Handy–Bessis bounds for the potential r² − r³ + r⁴ (two dimensions, ℓ = 0)

A particle in two dimensions has H = ½p² + V(r), with V = r² − r³ + r⁴ and ħ = m = 1. Its angular momentum is ℓ = 0. Bound the lowest level of this sector, E₀.

Bounds, including derived ones, are rounded outwards (lower ones down, upper ones up). Widths come from the printed numbers.

The reduced radial function u obeys −0.5u″ + Uu = Eu, with U = −0.125r⁻² + r² − r³ + r⁴, and vanishes at the origin like √r. The lowest state has no node, so μₜ = ∫rᵗ Gu dr, with G = √r, are the moments of a positive measure. For a test function Gh, (H − E)Gh = GR with
  R = −0.5h″ − 0.5r⁻¹h′ + (r⁴ − r³ + r² − E)h.
At E = E₀, ∫GRu dr = 0. Taking h = rᵗ gives
  μₜ₊₄ − μₜ₊₃ + μₜ₊₂ − Eμₜ − 0.5t²μₜ₋₂ = 0
With μ₀ = 1, in terms of E, μ₁, μ₋₁, μ₂ and μ₃,
  μ₄ = E − μ₂ + μ₃
  μ₅ = E + Eμ₁ + 0.5μ₋₁ − μ₂
  μ₆ = 2 + Eμ₁ + 0.5μ₋₁ + Eμ₂ − μ₃
  μ₇ = 2 − E + 4.5μ₁ + μ₂ + Eμ₂ − μ₃ + Eμ₃

Their Hankel matrix must be positive, also when weighted by r⁻¹. For instance,
  μ₂μ₄ − μ₃² = Eμ₂ − μ₂² + μ₂μ₃ − μ₃² ≥ 0
  μ₃μ₅ − μ₄² = −E² + 2Eμ₂ − Eμ₃ + Eμ₁μ₃ − μ₂² + μ₂μ₃ − μ₃² + 0.5μ₃μ₋₁ ≥ 0
Where that fails, some h has R > 0, which the integral above forbids at E₀. At E = −1,
  h = 1
  h′ = 0
  h″ = 0
  R = r⁴ − r³ + r² + 1
R is positive for r > 0. As h > 0 too, the local energy E + R/h exceeds E, and E₀ > −1 (Barta).
At E = 1.8,
  h = r⁴ − 6r³ + 11r² − 3r − 5.6
  h′ = 4r³ − 18r² + 22r − 3
  h″ = 12r² − 36r + 22
  R = r⁸ − 7r⁷ + 18r⁶ − 20r⁵ + 6.6r⁴ + 13.4r³ − 33.4r² + 32.4r − 11.92 + 1.5r⁻¹
R is positive for r > 0, with minimum 0.052 at r ≈ 1.32. Here h changes sign at r ≈ 1.72. Kept only where h < 0, so that hR < 0, the test function is a trial state of energy below E, so E₀ < 1.8.
The table has the best bounds found as more moments are used, each with an exactly checked h. Diagonalization guides the search for E. The interval's width is relative to the first excitation energy in this sector, E₁ − E₀ ≈ 4.10.

moments up to | matrix size | E₀ | width | seconds
r⁴ | 3 | ≥ −0.1 | — | 0.06
r⁶ | 4 | ≥ 0.8 | — | 0.06
r⁸ | 5 | [1.32, 1.72] | 0.098 | 0.07
r¹⁰ | 6 | [1.472, 1.549] | 0.019 | 0.07
r¹² | 7 | [1.498, 1.516] | 0.0044 | 0.1
r¹⁴ | 8 | [1.5049, 1.5085] | 8.8×10⁻⁴ | 0.1
r¹⁶ | 9 | [1.50639, 1.50705] | 1.6×10⁻⁴ | 0.2
r²⁰ | 11 | [1.506717, 1.506740] | 5.6×10⁻⁶ | 0.2
r²⁴ | 13 | [1.50672906, 1.50672980] | 1.8×10⁻⁷ | 0.4

With moments up to r⁸: without the matrix weighted by r⁻¹, only E₀ ≥ 1.14 is found. Any positive factor may multiply both the measure and the test function, which changes the recursion. With moments up to r⁸, and factors scaled to the diagonalized state's size:

factor | E₀ | width
exp(−0.6r) | [1.40, 2.1] | 0.17
exp(−1.5r) | [1.34, 1.93] | 0.14
exp(−4r) | [1.32, 2.2] | 0.21
exp(−0.4r²) | [1.476, 1.65] | 0.042
exp(−r²) | [1.43, 1.519] | 0.022
exp(−2r²) | [−0.1, 1.93] | 0.50

With the factor exp(−r²),
  R = −0.5h″ + (2r − 0.5r⁻¹)h′ + (r⁴ − r³ − r² + 2 − E)h
  μₜ₊₄ − μₜ₊₃ − μₜ₊₂ + [2(t + 1) − E]μₜ − 0.5t²μₜ₋₂ = 0
At E = 1.4,
  h = r⁴ − 20r³ + 300r² − 10r + 960
  h′ = 4r³ − 60r² + 600r − 10
  h″ = 12r² − 120r + 600
  R = r⁸ − 21r⁷ + 319r⁶ − 290r⁵ + 678.6r⁴ − 1082r³ + 412r² + 64r − 24 + 5r⁻¹
R is positive for r > 0, with minimum 5.3 at r ≈ 0.783. Also h > 0, so E₀ > 1.4.
At E = 1.524,
  h = r⁴ − r³ − 1.3r² − 0.1r − 7.15
  h′ = 4r³ − 3r² − 2.6r − 0.1
  h″ = 12r² − 6r − 2.6
  R = r⁸ − 2r⁷ − 1.3r⁶ + 2.2r⁵ + 2.726r⁴ + 0.774r³ − 6.6688r² + 4.2524r − 0.8034 + 0.05r⁻¹
R is positive for r > 0, with minimum 0.0066 at r ≈ 0.692. Here h changes sign at r ≈ 2.24, so E₀ < 1.524.

moments up to | E₀ with this factor | width | seconds
r⁴ | ≥ 0.9 | — | 0.03
r⁶ | [1.39, 2.1] | 0.17 | 0.06
r⁸ | [1.43, 1.519] | 0.022 | 0.08
r¹⁰ | [1.5020, 1.516] | 0.0034 | 0.09
r¹² | [1.5061, 1.5081] | 4.9×10⁻⁴ | 0.1
r¹⁴ | [1.50651, 1.506772] | 6.4×10⁻⁵ | 0.1
r¹⁶ | [1.5067254, 1.506762] | 8.9×10⁻⁶ | 0.2
r²⁰ | [1.50672922, 1.50672978] | 1.4×10⁻⁷ | 0.3

E₀ is concave in the coefficient of r⁴ in V, with slope ⟨r⁴⟩. The same method gives E₀ ≥ 1.4459594 at 0.9 and E₀ ≥ 1.5622379 at 1.1. The chords to E₀ ≤ 1.50672978 at 1 put ⟨r⁴⟩ in [0.555, 0.608], and diagonalization gives 0.579.

Let E* be the lowest level for ℓ = 1. With test functions r^(3/2) exp(−r²) h,
  R = −0.5h″ + (2r − 1.5r⁻¹)h′ + (r⁴ − r³ − r² + 4 − E)h
  μₜ₊₄ − μₜ₊₃ − μₜ₊₂ + [2(t + 2) − E]μₜ − 0.5t(t + 2)μₜ₋₂ = 0
  μ₄ = −4 + E + μ₂ + μ₃
  μ₅ = −4 + E − 6μ₁ + Eμ₁ + 1.5μ₋₁ + μ₂ + 2μ₃
  μ₆ = −4 + 2E − 6μ₁ + Eμ₁ + 1.5μ₋₁ − 6μ₂ + Eμ₂ + 3μ₃
At E = 3.17,
  h = r⁴ − 6r³ + 10r² − 4r + 13.5
  h′ = 4r³ − 18r² + 20r − 4
  h″ = 12r² − 36r + 20
  R = r⁸ − 7r⁷ + 15r⁶ − 8r⁵ + 16.33r⁴ − 50.48r³ + 22.8r² + 33.68r − 28.795 + 6r⁻¹
R is positive for r > 0, with minimum 0.14 at r ≈ 1.16. Also h > 0, so E* > 3.17.
At E = 3.34,
  h = r⁴ − 2.3r² − 0.3r − 11.6
  h′ = 4r³ − 4.6r − 0.3
  h″ = 12r² − 4.6
  R = r⁸ − r⁷ − 3.3r⁶ + 2r⁵ − 0.34r⁴ + 11.9r³ − 11.118r² − 0.798r + 1.544 + 0.45r⁻¹
R is positive for r > 0, with minimum 0.051 at r ≈ 0.780. Here h changes sign at r ≈ 2.20, so E* < 3.34.
Moments up to r²⁰ put E* in [3.29218517, 3.2921862], and E* − E₀ in [1.78545539, 1.78545698].